Electron capture from Li²⁺ (n = 4) into Na¹⁰⁺ (n = 12)

An electron in ℝ³ has H = −½Δ − 11/r_A − 3/r_B in atomic units, with A and B fixed R apart. In ξ = (r_A+r_B)/R and η = (r_B−r_A)/R, the level 15tσ of NaLi¹³⁺ has axial angular momentum m = 0, no node in ξ and 14 nodes in η, and 16uσ has one more in η (the names are those of the united atom). How close do their energies E come for 40 ≤ R ≤ 70?

Bounds are rounded outwards (lower ones down, upper ones up). Percentages and the tables' bounds on the gap come from the printed numbers.

A's n = 12 parabolic state with n₁ = 0, n₂ = 11 has E ≈ −0.4201 − 3/R − 54/R² − 1041/R³, and B's n = 4 state with n₂ = 3 has E ≈ −9/32 − 11/R − 66/R² − 1144/(3R³). To order 1/R these uncertified curves meet at 8/(5/36) = 57.6, and with all their terms at 57.7. Their combinations have 11 + 3 = 14 or 15 nodes in η.

With E = −2p²/R², 2r_Ar_B(H−E) is the sum of X = −∂(ξ²−1)∂ + p²(ξ²−1) − 14Rξ on ξ > 1 and Y = −∂(1−η²)∂ + p²(1−η²) − 8Rη on |η| < 1. Both levels use X's lowest eigenvalue α, with Y's 15th or 16th β. Those never coincide, so 15tσ and 16uσ can't cross. As α + β grows with p and vanishes at a level, the level is above a trial energy exactly when α + β > 0 there. On Laguerre and Legendre series, X and Y are diagonal plus a sum of squares. Dropping the squares beyond a cut gives exact floors under α and β, and zeroing the coefficients beyond it gives ceilings.
At R = 56.522 and p = 28.261, 15tσ has α ≤ −749.71 and β ≤ 749.70, so α + β ≤ −0.01, and 16uσ has α ≥ −749.712 and β ≥ 749.726, so α + β ≥ 0.014. In Y, 798.7(1−η²) − 452.2η crests at η = −0.28 with the value 862.7, 113.0 above 15tσ's β ≈ 749.7, so the electron has to tunnel from B to A.

At 56.522, cuts at N Laguerre and L Legendre terms give:
N | L | 15tσ | 16uσ | apart by at least | time
3 | 33 | [−0.675, −0.499] | [−0.584, −0.484] | overlap | 30 ms
3 | 36 | [−0.5085, −0.4999] | [−0.5003, −0.4970] | overlap | 30 ms
3 | 39 | [−0.50071, −0.49999] | [−0.50023, −0.49981] | overlap | 30 ms
4 | 42 | [−0.500026, −0.500014] | [−0.499989, −0.499979] | 0.000025 | 40 ms
4 | 46 | [−0.5000176, −0.5000164] | [−0.4999826, −0.4999814] | 0.0000338 | 40 ms
5 | 46 | [−0.5000166, −0.5000165] | [−0.4999815, −0.4999814] | 0.000035 | 40 ms

From 40 to 70 the two trade places. The last column has each one's probability (uncertified) of being on B's side of the crest in Y's potential.
R | 15tσ | 16uσ | gap ≤ | on B
40 | [−0.611, −0.610] | [−0.569, −0.568] | 0.043 | 0.90, 0.21
56.48 | [−0.500188, −0.500187] | [−0.500090, −0.500089] | 9.9×10⁻⁵ | 0.97, 0.03
56.51 | [−0.500061, −0.500060] | [−0.500017, −0.500016] | 4.5×10⁻⁵ | 0.79, 0.21
56.522 | [−0.50001651, −0.50001650] | [−0.49998147, −0.49998146] | 3.51×10⁻⁵ | 0.49, 0.51
56.54 | [−0.499966, −0.499965] | [−0.499913, −0.499912] | 5.4×10⁻⁵ | 0.12, 0.88
56.56 | [−0.499919, −0.499918] | [−0.499829, −0.499828] | 9.1×10⁻⁵ | 0.04, 0.96
70 | [−0.479, −0.478] | [−0.454, −0.453] | 0.026 | <0.01, >0.99

A table says nothing between its rows, but the product RE falls as R grows, by the virial theorem. So on a stretch [x, y] the gap is at least (y × 16uσ's floor at y − x × 15tσ's ceiling at x)/y. For instance,
on [66.5, 70], (66.5×0.482 − 70×0.454)/70 ≥ 0.00390;
on [63.9, 66.5], (63.9×0.486 − 66.5×0.464)/66.5 ≥ 0.00299;
on [62, 63.9], (62×0.489 − 63.9×0.472)/63.9 ≥ 0.00246;
on [56.5235, 56.5257], (56.5235×0.500011 − 56.5257×0.499969)/56.5257 ≥ 2.25×10⁻⁵;
on [56.5214, 56.5235], (56.5214×0.500018 − 56.5235×0.499977)/56.5235 ≥ 2.24×10⁻⁵;
on [56.5193, 56.5214], (56.5193×0.500025 − 56.5214×0.499984)/56.5214 ≥ 2.24×10⁻⁵;
on [40.9, 45.2], (40.9×0.602 − 45.2×0.539)/45.2 ≥ 0.00573;
on [40, 40.9], (40×0.61 − 40.9×0.564)/40.9 ≥ 0.0325.
59 stretches prove a gap of at least 2.00×10⁻⁵, 88 stretches (5.5 s) prove 3.20×10⁻⁵, and 157 stretches (8.7 s) prove 3.45×10⁻⁵. So the least gap is in [3.45×10⁻⁵, 3.51×10⁻⁵], which fixes it to 1.7%; its top end is 0.012% of Li²⁺'s n = 4 binding energy.

The slopes of the two series differ by 8/R² + 24/R³ − 1978/R⁴ = 0.00245 at R = 56.5. With that, Landau–Zener theory (no bound) gives even odds of capture in one passage at the radial speed π(3.51×10⁻⁵)²/(2 ln 2 × 0.00245) = 1.1×10⁻⁶.